Effective mass along ∇z from the ground state's density, in a body-centred tetragonal lattice with space group I4cm

In the infinite continuum, H = −∇² + (∇²√ρ)/√ρ has ground state √ρ, where

ρ = 1 − 0.3 C₁ − 0.25 C₂
C₁ = sin 2z
C₂ = sin 2x sin y cos z − sin x sin 2y cos z

The coordinates are the phases of the reciprocal basis vectors, in which ∇² = ∂x² + ∂y² + 0.75∂z². For small k along ∇z the lowest band is φ|k|². Bound φ = m/m*, which is also a mean-field condensate's superfluid fraction at this density.

Bounds are rounded outwards (lower ones down, upper ones up). Percentages come from the printed numbers.

For periodic u, the state √ρ exp(iκ(z + u)) has energy κ²J, where J = ⟨ρ|∇(z + u)|²⟩ is a mean over the cell. The best u is exact to order κ², so φ = min J/0.75. Subdividing the cell proves 0.4 ≤ ρ ≤ 1.6, so φ ≥ 0.4. By Cauchy–Schwarz, any conserved current also gives a lower bound. A uniform one gives φ ≥ 1/⟨1/ρ⟩ ≥ 0.93, and straight streamlines (Leggett) the mean of each line's harmonic mean, φ ≥ 0.93. At fixed z, ρ averages to 1 − 0.3 sin 2z, so the best u(z) gives the harmonic mean of that, φ ≤ 0.954.

Any u has a residual r = ∇·ρ∇(z + u), and correcting it would lower J by exactly ⟨r (−∇·ρ∇)⁻¹ r⟩. Replacing ρ there by its extremes puts the minimum between J − R/0.4 and J − R/1.6, where R = ⟨r (−∇²)⁻¹ r⟩. These twelve waves are needed, with −∇²f = tf:

wave | t | mean square
f₁ = cos 2z | 3 | 1/2
f₂ = sin 2x sin y sin z − sin x sin 2y sin z | 5.75 | 1/4
f₃ = sin 2z | 3 | 1/2
f₄ = cos x cos y sin 2z | 5 | 1/8
f₅ = sin 2x sin y cos z − sin x sin 2y cos z | 5.75 | 1/4
f₆ = cos 2x sin 2z + cos 2y sin 2z | 7 | 1/2
f₇ = sin 2x sin y cos 3z − sin x sin 2y cos 3z | 11.75 | 1/4
f₈ = sin 4z | 12 | 1/2
f₉ = cos 3x cos y sin 2z + cos x cos 3y sin 2z | 13 | 1/4
f₁₀ = cos 4x sin 2z + cos 4y sin 2z | 19 | 1/2
f₁₁ = cos 3x cos 3y sin 2z | 21 | 1/8
f₁₂ = cos 4x cos 2y sin 2z + cos 2x cos 4y sin 2z | 23 | 1/4

∇z·∇C₁ = 1.5 f₁ and ∇z·∇C₂ = −0.75 f₂. So u = 0 has r = −0.45 f₁ + 0.1875 f₂ and R = 0.45²×(1/2)/3 + 0.1875²×(1/4)/5.75 ≈ 0.03528, giving 0.882 ≤ φ ≤ 0.971, which gains nothing from below. Next vary u in f₁ and f₂.

−∇·(C₁∇f₁) = 3 f₈
−∇·(C₂∇f₁) = (3/4) f₅ + (9/4) f₇
−∇·(C₁∇f₂) = (17/8) f₅ − (29/8) f₇
−∇·(C₂∇f₂) = (3/8) f₃ − (5/8) f₄ − (7/16) f₆ + (13/8) f₉ − (19/16) f₁₀ − (21/8) f₁₁ + (23/16) f₁₂

With coefficients c₁ and c₂, J = 0.75 + 0.45 c₁ − 0.09375 c₂ + 1.5 c₁² + 1.4375 c₂². Near its minimum, u = −0.15 f₁ + 0.03 f₂ has J ≈ 0.71473 and
r = 0.015 f₂ + 0.0028125 f₃ − 0.0046875 f₄ − 0.009 f₅ − 0.00328125 f₆ − 0.117 f₇ − 0.135 f₈ + 0.0121875 f₉ − 0.00890625 f₁₀ − 0.0196875 f₁₁ + 0.01078125 f₁₂.
Then R ≈ 0.001075 (its largest parts being 71% from f₈, 27% from f₇ and 0.91% from f₂), so 0.9493 ≤ φ ≤ 0.9521. The best u has the symmetry of ∇z·∇ρ, and all such waves up to a cutoff give:

symmetrized waves in u | J/0.75 ≤ | φ ≥ | φ ≤ | width/(1 − φ) | time
8 with t ≤ 5.75 | 0.9530 | 0.9493 | 0.9521 | 5.8% | 1 ms
20 with t ≤ 13 | 0.95148 | 0.95128 | 0.95143 | 0.31% | 10 ms
47 with t ≤ 23.75 | 0.951424 | 0.951344 | 0.951404 | 0.12% | 2 ms
106 with t ≤ 44 | 0.9513898 | 0.9513864 | 0.9513889 | 0.0051% | 11 ms
238 with t ≤ 77.75 | 0.95138820 | 0.95138814 | 0.95138819 | 0.00010% | 20 ms

So 1.05109566 ≤ m*/m ≤ 1.05109572. Second order in ρ − 1 gives 1 − 0.03528/0.75, which is provably too high, by about 3.2% of 1 − φ. Along ∇x, φ lies in [0.9928, 0.9929], so that direction is lighter.

Changing the modulation gives:

ρ | second order | certified φ
1 − 0.15 C₁ − 0.125 C₂ | 0.9882 | [0.9881, 0.9882]
1 − 0.25 C₂ | 0.9980 | [0.9979, 0.9980]
1 − 0.3 C₁ | 0.9550 | [0.9539, 0.9540]